Boundary terms in a cluster bound for the t–J model on a two-dimensional net with four-rings, 8-rings and four sites per cell at n = 5/8

Spin-½ electrons move on an infinite two-dimensional lattice with sites A, B, C and D in each cell, and the operators c are projected so that no site is doubly occupied. Each cell's bonds, with the far end's cell offset in brackets, are of two types:
  α: A–C, A–D, B–C, B–D
  β: B–A(0,1), A–B(1,1)
Coordination numbers are 4 for A and B, and 2 for C and D.

  H = Σ_bonds [−t T_ij + J(S_i·S_j − (1/4) n_i n_j)],

with T_ij = Σ_σ (c†_iσ c_jσ + h.c.), n_i = n_i↑ + n_i↓ and S_i the spin at i. Here t = 1 and J = 2. There are n = 5/8 electrons per site, or 5/2 per cell, and e is the ground-state energy per site.

Take the cluster A00 B10 A11 B11 C11 D11 A12, with sites numbered 1 to 7 in that order. Sites are named by position, so B10 is site B of cell (1,0). Which equalities between the means of equivalent operators raise its lower bound on e most, starting from equal weights?

Bounds are rounded outwards (lower ones down, upper ones up). Gaps and percentages come from the printed numbers.

Averaging a ground state over the lattice's symmetries keeps its energy and gives equivalent terms equal means. The equivalent sites are A ~ B and C ~ D. So if a cluster operator h has the same total coefficient, for each type of term, as one cell of H − μ Σ n_i, then 4e − 2.5μ = ⟨h⟩, which is at least the lowest level λ of h over all sectors of particle number and Sᶻ. Each bound has its own best μ, and a cluster's means refer to a mixture of the lowest states of h with the right density. The cluster has the bonds α 35 36 45 46, β 14 23 47. Equal weights give
  h = −(T_35 + T_36 + T_45 + T_46) − (2/3)(T_14 + T_23 + T_47) + 2(S_3·S_5 + S_3·S_6 + S_4·S_5 + S_4·S_6) − 0.5(n_3 n_5 + n_3 n_6 + n_4 n_5 + n_4 n_6) + (4/3)(S_1·S_4 + S_2·S_3 + S_4·S_7) − (1/3)(n_1 n_4 + n_2 n_3 + n_4 n_7) − μ[0.4(n_1 + n_2 + n_3 + n_4 + n_7) + (n_5 + n_6)],
and e ≥ −1.5444 at μ ≈ −1.32. The largest sector has 210 states. Some of the means that should agree are (uncertified)
  S_3·S_5 −0.324, S_4·S_5 −0.287;
  n_3 n_5 0.648, n_4 n_5 0.619;
  S_1·S_4 −0.089, S_2·S_3 −0.133, S_4·S_7 −0.089;
  n_1 n_4 0.140, n_2 n_3 0.202, n_4 n_7 0.140;
  n_1 0.245, n_2 0.321, n_3 0.866, n_4 0.823, n_7 0.245.

Upper bounds come from trial states. Uncorrelated sites, filled at random, have energy −75/256. A Fermi sea with one fixed spin direction on each site in a doubled cell (a net spin of 0.06 per site, densities that differ by up to 0.85 on equivalent sites) gives e ≤ −0.9798. Separate strips holding 11/12 of the bonds, in matrix-product states of bond dimension 120, give e ≤ −1.3175. A gap is the distance from a lower bound to −1.3175, relative to the energy −75/256 + 1.3175 ≈ 1.0245 gained over the uncorrelated sites.

If operators F and G are equivalent in the lattice, a multiple of F − G may be added to h, and the best one forces ⟨F⟩ = ⟨G⟩. Below, operators are averaged over the permutations generated by (5 6). We write S_ij = ½ c†_i σ c_j + h.c. (σ being the Pauli matrices). For the five types of operator whose means disagree most, among simple ones on up to three orbitals, imposing just the most violated relation gives
  n_3 − n_7, with mean 0.621: e ≥ −1.5212;
  n_3 T_25 − n_4 T_15, with mean 0.077: e ≥ −1.5438;
  n_2 n_3 − n_4 n_7, with mean 0.062: e ≥ −1.5439;
  T_25 − T_15, with mean 0.062: e ≥ −1.5441;
  n_2 T_35 − n_7 T_45, with mean 0.059: e ≥ −1.5428.
Each step below makes such trials and keeps the best, reoptimizing all coefficients. An arrow is a translation, and ~ another symmetry.
step | F | G | their sites | ⟨F⟩, ⟨G⟩ before | both after | lower bound | its rise as a share of the starting gap
1 | n_3 | n_7 | A11 → A12 | 0.866, 0.245 | 0.794 | −1.5212 | 10%
2 | n_4 | n_1 | B11 ~ A00 | 0.817, 0.265 | 0.755 | −1.5019 | 8.5%
3 | T_25 | T_15 | B10 C11 ~ A00 C11 | 0.442, 0.075 | 0.233 | −1.4842 | 7.8%
4 | n_5 n_6 n_7 | n_2 n_5 n_6 | C11 D11 A12 ~ B10 C11 D11 | 0.245, 0.063 | 0.190 | −1.4808 | 1.5%
5 | S_7·S_45 | S_2·S_35 | A12 B11 C11 ~ B10 A11 C11 | −0.082, −0.206 | −0.135 | −1.4684 | 5.5%
6 | n_3 n_7 | n_2 n_4 | A11 A12 ~ B10 B11 | 0.586, 0.485 | 0.548 | −1.4656 | 1.2%
7 | n_5 T_67 | n_5 T_26 | C11 D11 A12 ~ C11 B10 D11 | 0.094, 0.007 | 0.045 | −1.4643 | 0.6%
8 | n_7 T_45 | n_2 T_35 | A12 B11 C11 ~ B10 A11 C11 | 0.330, 0.289 | 0.331 | −1.4631 | 0.5%
9 | S_1·S_4 | S_2·S_3 | A00 B11 ~ B10 A11 | −0.195, −0.291 | −0.222 | −1.4617 | 0.6%

At step 5 the largest mismatch, 0.155 between n_3 T_25 and n_4 T_57, would have gained 0.0048, against 0.0124 for the one kept. Steps 3, 4, 5, 6, 7 and 8 bring in operators that h did not contain. Rounded to three decimals, the final certificate, at μ = −1.216, adds to h
  0.367(n_3 − n_7) + 0.389(n_4 − n_1) + 0.354(T_25 − T_15) + 0.14(n_5 n_6 n_7 − n_2 n_5 n_6) + 1.022(S_7·S_45 − S_2·S_35) + 0.091(n_3 n_7 − n_2 n_4) + 0.112(n_5 T_67 − n_5 T_26) + 0.257(n_7 T_45 − n_2 T_35) + 0.122(S_1·S_4 − S_2·S_3).
With 0, 1, 2, … electrons the lowest levels are about 0.00, −1.30, −2.55, −2.806, −2.807, −2.807, −2.807, −2.807. The proved minimum gives e ≥ [−2.8073 − 1.216 × 2.5]/4 ≥ −1.4619. A separate certificate, not shown, has less rounded coefficients, and its own minimum over all particle numbers gives −1.4617.

Optimizing the weights of H's terms imposes 13 relations and gives −1.4562. Whole families add to that:
family | more relations | lower bound | share of that gap closed
+ n_k S_i·S_j | 36 | −1.4465 | 7.0%
+ S_k·S_ij | 36 | −1.4483 | 5.7%
+ n_k T_ij | 36 | −1.4500 | 4.5%
+ S_i·S_j | 4 | −1.4511 | 3.7%
+ T_ij | 4 | −1.4528 | 2.5%
+ n_k n_i n_j | 11 | −1.4537 | 1.8%
+ n_i n_j | 4 | −1.4554 | 0.6%
+ the families on up to two orbitals together | 12 | −1.4501 | 4.4%
+ the families on up to three orbitals together | 131 | −1.4451 | 8.0%
The single families' largest mismatches at the optimized weights are n_2 S_1·S_5 0.034 against n_1 S_2·S_5 −0.012; S_3·S_12 0.092 against S_4·S_12 0.024; n_1 T_24 −0.003 against n_2 T_13 −0.121; S_1·S_5 0.040 against S_2·S_5 −0.012; T_24 −0.071 against T_13 −0.201; n_2 n_3 n_4 0.381 against n_1 n_3 n_4 0.369; n_2 n_4 0.532 against n_1 n_3 0.518.
The last row took 22 s from a warm start, and the nine chosen relations reach 83% of its gain over their starting point.

The gap 0.1276 of the best bound splits among the terms of H by the difference of their uncertified means:
term | coefficient per site | mean in the bound | in the best trial state | part of the gap
T_ij on α bonds | −1 | 0.4257 | 0.4570 | −0.0313
S_i·S_j on α bonds | 2 | −0.1715 | −0.1903 | −0.0376
n_i n_j on α bonds | −0.5 | 0.3732 | 0.3710 | 0.0011
T_ij on β bonds | −0.5 | 0.3358 | 0.2052 | 0.0653
S_i·S_j on β bonds | 1 | −0.1915 | −0.0778 | 0.1137
n_i n_j on β bonds | −0.25 | 0.5215 | 0.4569 | 0.0162
These approximate parts add up to 0.1274.

Result: −1.4451 ≤ e ≤ −1.3175, a gap of 12%. The lower bound comes from adding the families on up to three orbitals together, by a separate certificate that is not shown. The best mean-field energy found, −0.9798, is too high by 0.3377 to 0.4653.